Exactly solvable pieces for the spin-1 Heisenberg model on the plaquette square lattice, J = (1/4, 1)

Spins 1 sit on the infinite plaquette square lattice. Its 2D cell has four sites (A1 to A4), and A2(0,−1) is A2 shifted by (0,−1) cells. Each cell's eight bonds form two symmetry classes:
class 1, J₁ = 1/4: A1–A2, A1–A4, A2–A3, A3–A4 (making squares)
class 2, J₂ = 1: A1–A2(0,−1), A1–A4(−1,0), A2–A3(−1,0), A3–A4(0,1) (making squares)
H = Σ J Sᵢ·Sⱼ counts each bond once, with ħ = 1. Bound the ground-state energy per site, e.

Decimal bounds are rounded outwards (lower ones down, upper ones up). Gaps and percentages come from the printed numbers.

Let cₖ be the mean of ⟨S·S⟩ over class k. The classes have 1 and 1 bonds per site, so e = (1/4)c₁ + c₂. An operator inequality on a small piece, averaged over its symmetry copies, constrains c₁ and c₂ in any state. Minimizing e under such constraints gives a lower bound. A piece's sites are numbered as listed, and a sum of spins shares its letter with its quantum number.

Single bonds allow −2 ≤ c₁, c₂ ≤ 1, so e ≥ −5/2, with the optimum c = (−2, −2).

Stars.
(a) On the two-arm star {A1, A2(0,−1), A4(−1,0)}, K = S₂+S₃ and T = S₁+K give S₁·K = (1/2)T(T+1) − (1/2)K(K+1) − 1, with minimum −3 at (K, T) = (2, 1) (next −2 at (1, 0), then −1 at (1, 1) and (2, 2)). Its two bonds of class 2 give 2c₂ ≥ −3, which the last optimum's −4 violates.
(b) On the three-arm star {A1, A2, A2(0,−1), A4(−1,0)}, K = S₂+S₃+S₄ and T = S₁+K give S₁·K = (1/2)T(T+1) − (1/2)K(K+1) − 1, with minimum −4 at (K, T) = (3, 2) (next −3 at (2, 1), then −2 at (1, 0)). Its bonds 1–2 (class 1) and 1–3, 1–4 (class 2) give c₁ + 2c₂ ≥ −4, which the last optimum's −6 violates.
By (a) and (b), e = (1/4)(2c₂) + (1/4)(c₁ + 2c₂) ≥ −3/4 − 1 = −7/4, now at c = (−1, −3/2).

Complete multipartite pieces.
(c) On the square {A1, A3(−1,0), A2, A4(−1,0)} (opposite corners first), K = S₁+S₂, L = S₃+S₄ and T = K+L give K·L = (1/2)T(T+1) − (1/2)L(L+1) − (1/2)K(K+1), with minimum −6 at (K, L, T) = (2, 2, 0) (next −5 at (2, 2, 1)). Its bonds 1–3, 2–4 (class 1) and 1–4, 2–3 (class 2) give 2c₁ + 2c₂ ≥ −6, which the last optimum's −5 satisfies.
They gain nothing, as c = (−1, −3/2) still satisfies all 3 inequalities kept for these pieces. The others are 4c₁ ≥ −6, from equal weights on the square {A1, A3, A2, A4} (opposite corners first); and 4c₂ ≥ −6, from equal weights on the square {A1, A3(−1,−1), A2(0,−1), A4(−1,0)} (opposite corners first).

Trial states give upper bounds.
Put A2 and A4 down and A1 and A3 up in every cell. Then 4 of 4 and 4 of 4 bonds are antiparallel, so c = (−1, −1) and e ≤ −5/4 = −1.25.
On each antiparallel bond of class 2, with i up and j down, now apply exp(−2iθ SˣᵢSʸⱼ), and write s = sin θ, u = cos θ. These gates commute, and a partner of spin S shortens a site's mean spin by u^(2S). Summing 2S over a site's partners gives m = 4. With g = uᵐ⁻¹, a gated bond's ⟨S·S⟩ is multiplied by gᵢgⱼ + s(gᵢ + gⱼ), and any other's by u^(2S) for each partner that its ends don't share:
  c₁ = −u⁸
  c₂ = −u⁶ − 2su³
At s = 0.22, c ≈ (−0.82001, −1.27016) and e ≤ −1.4751.
Or isolate the square {A1, A3(−1,−1), A2(0,−1), A4(−1,0)}, repeated in every cell. Rotation-averaged ground states make all other bonds vanish. On {A1, A3(−1,−1), A2(0,−1), A4(−1,0)}, the levels are those of (c). So e ≤ (−6)/4 = −3/2 = −1.5.

Each row keeps the pieces above it, except in the last column. Gaps run from the exact fractions above to the −3/2 of the product of pieces, relative to its magnitude.
pieces added | inequalities kept for these pieces (the strongest for each left side) | e ≥ | gap | e ≥ from these and single bonds
single bonds | 4 | −2.5000 | 67% | −2.5000
stars | 5 | −1.7500 | 17% | −1.7500
complete multipartite pieces | 3 | −1.7500 | 17% | −1.8750
The last column also rests on:
  for complete multipartite pieces, e = (1/8)(2c₁ + 2c₂) + (3/16)(4c₂) ≥ −3/4 − 9/8 = −15/8
Of the inequalities kept in all rows together, three aren't printed above, as no bound in the table needs them.

So −1.7500 ≤ e ≤ −1.5000. The product of pieces, with c = (0, −3/2), leaves slack 0 in (a) and 1 in (b). Multiplied by 1/4 and 1/4, that is 0% and 100% of the gap of 1/4. With e ≤ −3/2, single bonds and the lettered inequalities force c₁ ≤ 0.000; −1.500 ≤ c₂ ≤ −1.000.

Varying J₁ alone also uses:
  2c₁ + c₂ ≥ −4, from equal weights on the three-arm star {A1, A2, A4, A2(0,−1)}
  2c₁ + 2c₂ ≥ −5, from equal weights on the four-arm star {A1, A2, A4, A2(0,−1), A4(−1,0)}
The bound is then a broken line:
J₁ | optimal c | e ≥
0 to 1 | (−1, −3/2) | −3/2 − J₁
1 to 2 | (−3/2, −1) | −1 − (3/2)J₁